Replacing an exponential by a rational function for an exponential well in three dimensions

(a) A particle in three dimensions has H = −∇² + V with V = r − 80e^(−r) (ħ²/2m = 1). E₀ is its lowest energy with angular momentum ℓ = 1. Enclose E₀ using only rational arithmetic for the lower bound.
(b) As in (a), with V = r − 150e^(−r).

Bounds are rounded outwards (lower ones down, upper ones up). Gaps and percentages come from the rounded numbers as printed.

(a) Writing ψ = rYf(r), with Y a spherical harmonic, makes f a radial function in 5 dimensions, with ∇²f = f″ + 4f′/r and weight r⁴.

For real W(r), integrating ‖f′ + Wf‖² by parts gives H = A†A + U, with A = d/dr + W and U = V + div W − W², where div W = W′ + 4W/r (it is enough to treat f that vanish near r = 0). As A†A ≥ 0, E₀ ≥ inf U, and a number lies under U if the difference can be written with no negative term. Cutting the series of e^r makes the well deeper, so V may be replaced by a rational function under it.

With V ≥ r − 80/(1 + r) and W = (6r + 1)/(r + 1),
  div W − W² = −4(9r³ − 3r² − 8r − 1)/(r(r + 1)²)
  r(r + 1)²(U + 332/9) = r⁴ + 26r³/9 + 61r²/9 − 100r/9 + 4 = (r − 2/3)²(r² + 2r + 9) + 20r³/9 ≥ 0
so E₀ ≥ −332/9 > −36.89.

With V ≥ r − 80/(1 + r + r²/2) and W = 20r/(r² + 2r + 2),
  div W − W² = −20(17r² − 8r − 10)/(r² + 2r + 2)²
  (r² + 2r + 2)²(U + 31) = r⁵ + 35r⁴ + 132r³ − 244r² + 92r + 4 = (r − 3/4)²(r³ + 73r²/2 + 4928r/27 + 64/9) + 1585r³/432 + 205r²/96 ≥ 0
so E₀ ≥ −31.

Upper bound. With the true V, f = e^(−ar) has ⟨H⟩ = a² + 5/(2a) − 80(2a/(2a + 1))⁵, least near a = 3.61. For a = 7/2, E₀ ≤ 49/4 + 5/7 − 80(7/8)⁵ < −28.06.

So −31.00 ≤ E₀ ≤ −28.06, a gap of 22% of the kinetic energy (13.2). Numerically (uncertified) E₀ ≈ −28.873. On the same scale the lower bounds −36.89 and −31.00 miss it by 61% and 16%, and the upper by 6.2%.

(b) With V ≥ r − 150/(1 + r) and W = (9r + 1)/(r + 1),
  div W − W² = −(81r³ − 18r² − 47r − 4)/(r(r + 1)²)
  r(r + 1)²(U + 81) = r⁴ + 2r³ + 31r² − 22r + 4 = (121/4)(r − 4/11)² + r⁴ + 2r³ + 3r²/4 ≥ 0
so E₀ ≥ −81.

With V ≥ r − 150/(1 + r + r²/2) and W = (56r + 1)/(2(r² + 2r + 2)),
  div W − W² = −(2800r³ − 788r² − 1131r − 16)/(4r(r² + 2r + 2)²)
  r(r² + 2r + 2)²(U + 573/8) = r⁶ + 605r⁵/8 + 589r⁴/2 − 419r³ + 174r² − 123r/4 + 4 = (r − 1/2)²[(r − 1/4)²(r² + 617r/8 + 224) + 1483r²/8 + 5107r/128] + 9r/128 + 1/2 ≥ 0
so E₀ ≥ −573/8 > −71.7.

Upper bound. With the true V, f = e^(−ar) has ⟨H⟩ = a² + 5/(2a) − 150(2a/(2a + 1))⁵, least near a = 4.69. For a = 5, E₀ ≤ 25 + 1/2 − 150(10/11)⁵ < −67.6.

So −71.7 ≤ E₀ ≤ −67.6, a gap of 19% of the kinetic energy (22.1). Numerically (uncertified) E₀ ≈ −69.36. On the same scale the lower bounds −81.0 and −71.7 miss it by 53% and 11%, and the upper by 8.0%.